Anticommuting sets for a compass model in a field on an infinite chain of corner-sharing tetrahedra

Each site has a spin ½ with Pauli matrices X, Y, Z, and a string is a product of these. H is the sum of h over all shifts of the site numbers by multiples of 3. Enclose the ground-state energy per cell, e₀, for
  (a) h = −3Z₁Z₂ − 3Y₁Y₃ − X₁X₄ − X₂X₃ − 3X₂X₄ − 3Z₃Z₄ − Y₁ − Y₂ − Y₃
  (b) h = −4Z₁Z₂ − 4Y₁Y₃ − 2X₁X₄ − 4X₂X₃ − 4Z₂Z₄ − 4Y₃Y₄ − 2Z₁ − Z₂ − Z₃

Bounds are rounded outwards (lower ones down, upper ones up). Percentages come from the rounded numbers as printed.

(a) Giving each term its own lowest eigenvalue, e₀ ≥ −17. After averaging the state over shifts, a string and its shifts have the same mean. These terms anticommute:
  Z₁Z₂ with Y₁Y₃, X₁X₄, X₂X₃, X₂X₄, Y₁, Y₂
  Y₁Y₃ with X₁X₄, X₂X₃, Z₃Z₄
  X₁X₄ with Z₃Z₄, Y₁, Z₄Z₅, Y₄Y₆, Y₄
  X₂X₃ with Z₃Z₄, Y₂, Y₃
  X₂X₄ with Z₃Z₄, Y₂, Z₄Z₅, Y₄Y₆, Y₄
  Z₃Z₄ with Y₃, Y₄Y₆, X₄X₇, Y₄
A sum Σ aP of mutually anticommuting strings squares to Σ a², so it is at least −√(Σ a²). Splitting the terms into such groups,
  −Y₁ − 3Z₁Z₂ − X₁X₄ ≥ −√(1 + 9 + 1) = −√11
  −Y₂ − X₂X₃ ≥ −√(1 + 1) = −√2
  −3X₂X₄ − 3Z₃Z₄ − 3Y₄Y₆ ≥ −√(9 + 9 + 9) = −3√3
  −Y₃ ≥ −1
and e₀ ≥ −1 − √2 − 3√3 − √11 ≥ −10.9270.

Putting a = ⟨P⟩ gives Σ⟨P⟩² ≤ 1 on any such set. These inequalities can be added with weights, even where the sets overlap. The weighted sets
  1 × {Z₁Z₂, Y₁Y₃, X₂X₃}
  5 × {Z₁Z₂, Y₁Y₃, X₁X₄}
  4 × {Z₁Z₂, X₂X₄, Y₂}
  4 × {X₂X₃, Z₃Z₄, Y₃}
  2 × {X₂X₄, Z₃Z₄, Y₄}
  2 × {X₂X₄, Z₄Z₅, Y₄}
  6 × {X₂X₄, Z₃Z₄, Y₄Y₆}
add up to 12⟨Z₁Z₂⟩² + 12⟨Y₁Y₃⟩² + 5⟨X₁X₄⟩² + 5⟨X₂X₃⟩² + 14⟨X₂X₄⟩² + 12⟨Z₃Z₄⟩² + 4⟨Y₁⟩² + 4⟨Y₂⟩² + 4⟨Y₃⟩² ≤ 24. By Cauchy–Schwarz, with each squared coupling divided by its coefficient in that sum,
  ⟨h⟩² ≤ 24·(9/12 + 9/12 + 1/5 + 1/5 + 9/14 + 9/12 + 1/4 + 1/4 + 1/4) = 3396/35,
so e₀ ≥ −9.8504.

For an upper bound, start from the state with Y₁ = Y₂ = Y₃ = 1, repeated every three sites. With c = cos θ and s = sin θ, U = exp(iθG/2) has U†PU = cP + i·sPG if P anticommutes with G. Apply U, with all its repeats, in turn for
  G = X₂Z₄, c₁ = 15/17, s₁ = 8/17
  G = X₁Z₂, c₂ = 12/13, s₂ = −5/13
  G = X₃Z₄, c₃ = 12/13, s₃ = −5/13
Only products of the fixed strings have nonzero means in the starting state, so ⟨Z₁Z₂⟩ = −c₁s₂ = 75/221, ⟨Y₁Y₃⟩ = c₁c₂c₃² = 25920/37349, ⟨X₁X₄⟩ = ⟨X₂X₃⟩ = 0, ⟨X₂X₄⟩ = s₁c₂c₃ = 1152/2873, ⟨Z₃Z₄⟩ = −s₃ = 5/13, ⟨Y₁⟩ = c₁c₂c₃ = 2160/2873, ⟨Y₂⟩ = c₁c₂ = 180/221, ⟨Y₃⟩ = c₃ = 12/13. This gives ⟨h⟩ = −3·(75/221) − 3·(25920/37349) − 3·(1152/2873) − 3·(5/13) − 2160/2873 − 180/221 − 12/13 ≤ −7.9462.

Hence −9.8504 ≤ e₀ ≤ −7.9462, a gap of 24% of the trial energy's depth below the spectrum's mean (at 0). A ring of 12 sites gives −8.282 (uncertified).

(b) Term by term, e₀ ≥ −26. These terms anticommute:
  Z₁Z₂ with Y₁Y₃, X₁X₄, X₂X₃
  Y₁Y₃ with X₁X₄, X₂X₃, Z₁, Z₃
  X₁X₄ with Z₂Z₄, Y₃Y₄, Z₁, Z₄Z₅, Y₄Y₆, Z₄
  X₂X₃ with Z₂Z₄, Y₃Y₄, Z₂, Z₃
  Z₂Z₄ with Y₃Y₄, Y₄Y₆, X₄X₇
  Y₃Y₄ with Z₃, Z₄Z₅, X₄X₇, Z₄
Grouping the terms,
  −4Z₁Z₂ − 4X₂X₃ − 4Y₁Y₃ ≥ −√(16 + 16 + 16) = −4√3
  −2X₁X₄ − 4Z₂Z₄ − 4Y₃Y₄ ≥ −√(4 + 16 + 16) = −6
  −2Z₁ − Z₂ − Z₃ ≥ −4 (term by term)
and e₀ ≥ −10 − 4√3 ≥ −16.9283.

The weighted sets
  1 × {X₂X₃, Z₂}
  2 × {Z₁Z₂, Y₁Y₃, X₂X₃}
  2 × {Z₁Z₂, Y₁Y₃, X₁X₄}
  2 × {Y₁Y₃, X₁X₄, Z₁}
  4 × {X₂X₃, Z₂Z₄, Y₃Y₄}
  1 × {X₂X₃, Y₃Y₄, Z₃}
add up to 4⟨Z₁Z₂⟩² + 6⟨Y₁Y₃⟩² + 4⟨X₁X₄⟩² + 8⟨X₂X₃⟩² + 4⟨Z₂Z₄⟩² + 5⟨Y₃Y₄⟩² + 2⟨Z₁⟩² + ⟨Z₂⟩² + ⟨Z₃⟩² ≤ 12. By Cauchy–Schwarz,
  ⟨h⟩² ≤ 12·(16/4 + 16/6 + 4/4 + 16/8 + 16/4 + 16/5 + 4/2 + 1 + 1) = 1252/5,
so e₀ ≥ −15.8241.

For an upper bound, take the state (unnormalized, with Z = 1 on ↑), repeated every three sites:
  7|↑↑↑⟩ + 2i|↑↑↓⟩ + 5i|↑↓↑⟩ − 2|↑↓↓⟩ + i|↓↑↑⟩ + |↓↓↑⟩ on sites 2, 3 and 4, with ⟨Z₂⟩ = 20/21, ⟨Y₃⟩ = 19/21, ⟨Z₃⟩ = ⟨X₂X₃⟩ = 2/7, ⟨X₄⟩ = 0, ⟨Y₄⟩ = ⟨Y₃Y₄⟩ = 4/7, ⟨Z₄⟩ = 17/21, ⟨Z₂Z₄⟩ = 16/21
A term's mean is the product of its parts' means in the blocks. This gives ⟨h⟩ = −4·(17/21)·(20/21) − 4·(4/7)·(19/21) − 4·(2/7) − 4·(16/21) − 4·(4/7) − 2·(17/21) − 20/21 − 2/7 = −6388/441 ≤ −14.4852.

Hence −15.8241 ≤ e₀ ≤ −14.4852, a gap of 9.2% of the trial energy's depth below the spectrum's mean (at 0). A ring of 12 sites gives −14.695.